Ising model on the three-layer fcc(111) film: how to share the energy among clusters

The infinite three-layer fcc(111) film consists of the integer points (x, y, z) with x − y ≡ z mod 3 and z = 0, 2 (type A) or 1 (type B), with metric R² = x² + xy + y² + 2z². Each site has a spin σ = ±1, and H = Σ J σᵢσⱼ, counting each pair once, with couplings labelled by symmetry class.

class | R² | example | pairs per site
1 | 3 | (0,0,0) to (1,1,0), A–A | 2
1′ | 3 | (0,0,0) to (1,0,1), A–B | 2
1″ | 3 | (1,0,1) to (0,2,1), B–B | 1
2 | 6 | (0,0,0) to (0,2,1), A–B | 2

Bound the ground-state energy per site, E₀, for (J₁, J₁′, J₁″, J₂) = (6, 5, 5, 2), (8, 4, 3, 2) and (2, 2, −2, −1).

With spatial averages C = ⟨σᵢσⱼ⟩, the energy per site is E = 2J₁C₁ + 2J₁′C₁′ + J₁″C₁″ + 2J₂C₂. If a cluster's energy ε averages to E over its symmetry images, then E₀ ≥ min ε. Equal shares divide each coefficient by the number of such terms in the cluster. Optimized shares, from a linear program, move weight between terms that are congruent under the lattice's symmetries. Consistent marginals also allow differences of congruent products that are not in H, which average to zero too. Every bound is checked exactly on all states. The clusters need not be nested, and a site's letter also stands for its value.

sites | cluster | terms in C₁, C₁′, C₁″, C₂ | states up to symmetry
6 | a (0,0,0), b (1,1,0), c (−1,2,0), d (1,0,1), e (−1,1,1), f (0,2,1) | 3, 6, 3, 3 | 20
7 | a (0,0,0), b (1,1,0), c (−1,2,0), d (1,0,1), e (−1,1,1), f (0,2,1), g (0,1,2) | 3, 9, 3, 3 | 40
8 | a (0,0,0), b (1,1,0), c (−1,2,0), d (1,0,1), e (0,2,1), f (2,0,2), g (0,1,2), k (1,2,2) | 6, 8, 1, 4 | 84
10 | a (2,−1,0), b (0,0,0), c (1,1,0), d (2,−2,1), e (0,−1,1), f (3,−1,1), g (1,0,1), k (−1,1,1), l (2,1,1), m (0,2,1) | 3, 9, 12, 6 | 208
13 | a (2,−1,0), b (0,0,0), c (1,1,0), d (2,−2,1), e (0,−1,1), f (3,−1,1), g (1,0,1), k (−1,1,1), l (2,1,1), m (0,2,1), o (1,−1,2), p (2,0,2), r (0,1,2) | 6, 18, 12, 12 | 828

The 6-site cluster can be checked by hand. The table below lists its states up to symmetry and a flip of all spins, with their sums of the terms in C₁, C₁′, C₁″, C₂, and their energies.
For (6, 5, 5, 2), equal shares for (C₁, C₁′, C₁″, C₂) are (4, 5/3, 5/3, 4/3), which gives ε₁ ≥ −23/3.
For (8, 4, 3, 2), equal shares are (16/3, 4/3, 1, 4/3), which gives ε₂ ≥ −23/3.
For (2, 2, −2, −1), equal shares are (4/3, 2/3, −2/3, −2/3), which gives ε₃ ≥ −4.

abcdef | sums of its terms | 3ε₁ | 3ε₂ | 3ε₃
++++++ | 3, 6, 3, 3 | 93 | 93 | 12
+++++− | 3, 2, −1, 1 | 45 | 57 | 16
++++−− | 3, −2, −1, −1 | 17 | 33 | 12
+++−−− | 3, −6, 3, −3 | 9 | 21 | 0
++−+++ | −1, 2, 3, 1 | 17 | 5 | −8
++−++− | −1, 2, −1, −1 | −11 | −15 | 4
++−+−− | −1, 2, −1, −3 | −19 | −23 | 8
++−−++ | −1, −2, −1, 3 | −15 | −15 | −12
++−−+− | −1, −2, −1, 1 | −23 | −23 | −8
++−−−− | −1, −2, 3, −1 | −11 | −19 | −12

For (6, 5, 5, 2), take σ = −1 only where y + 2z ≡ 0, 1 mod 4 (12-site cell). Its moments (C₁, C₁′, C₁″, C₂) are (−1/3, −1/3, −1/3, 1/3), so E₀ ≤ −23/3. The table gives a lowest state of each cluster under equal shares, and its lower bounds. Gaps, in brackets, are relative to the ordering energy (a uniformly random configuration’s energy minus this one’s), 23/3. Consistent marginals gain nothing over optimized shares on these clusters. An entry “same” repeats the bound to its left.

sites | lowest state | equal | optimized
6 | ++−−+− | −23/3 | same
7 | ++−+−−+ | −77/9 (12%) | −23/3
8 | ++−−+++− | −10 (30%) | −9 (17%)
10 | ++−−−−−−++ | −79/9 (14%) | −73/9 (5.8%)
13 | ++−−−+−−+++−+ | −157/18 (14%) | −73/9 (5.8%)

So E₀ = −23/3. On 7 sites equal shares pick ++−+−−+, which, averaged over the cluster's symmetries, gives ⟨ad⟩ = 1/3 but ⟨dg⟩ = −1/3, although these are congruent.

For (8, 4, 3, 2), take σ = −1 only where x + y + z ≡ 0 mod 2 (6-site cell). Its moments are (−1/3, 1/3, −1/3, −1), so E₀ ≤ −23/3. Gaps, in brackets, are relative to the ordering energy, 23/3. Consistent marginals gain nothing over optimized shares on these clusters.

sites | lowest state | equal | optimized
6 | ++−+−− | −23/3 | same
7 | ++−+−−+ | −85/9 (23%) | −23/3
8 | ++−+−++− | −25/3 (8.7%) | same
10 | ++−−−+−++− | −169/18 (22%) | −9 (17%)
13 | ++−−−+−−−++−+ | −28/3 (22%) | −9 (17%)

So E₀ = −23/3.

For (2, 2, −2, −1), take σ = −1 only where x + y ≡ 0 mod 2 (6-site cell). Its moments are (−1/3, −1/3, −1/3, 1), so E₀ ≤ −4. Gaps, in brackets, are relative to the ordering energy, 4. Consistent marginals gain nothing over optimized shares on these clusters.

sites | lowest state | equal | optimized
6 | ++−−++ | −4 | same
7 | ++−−−−+ | −44/9 (22%) | −4
8 | ++−−−++− | −16/3 (33%) | −4
10 | ++−−−−−−++ | −52/9 (44%) | −4
13 | ++−−−−−−+−+−+ | −41/9 (14%) | −4

So E₀ = −4.

The linear programs for the two largest clusters took 0.08 s on 10 sites and 0.2 s on 13 sites.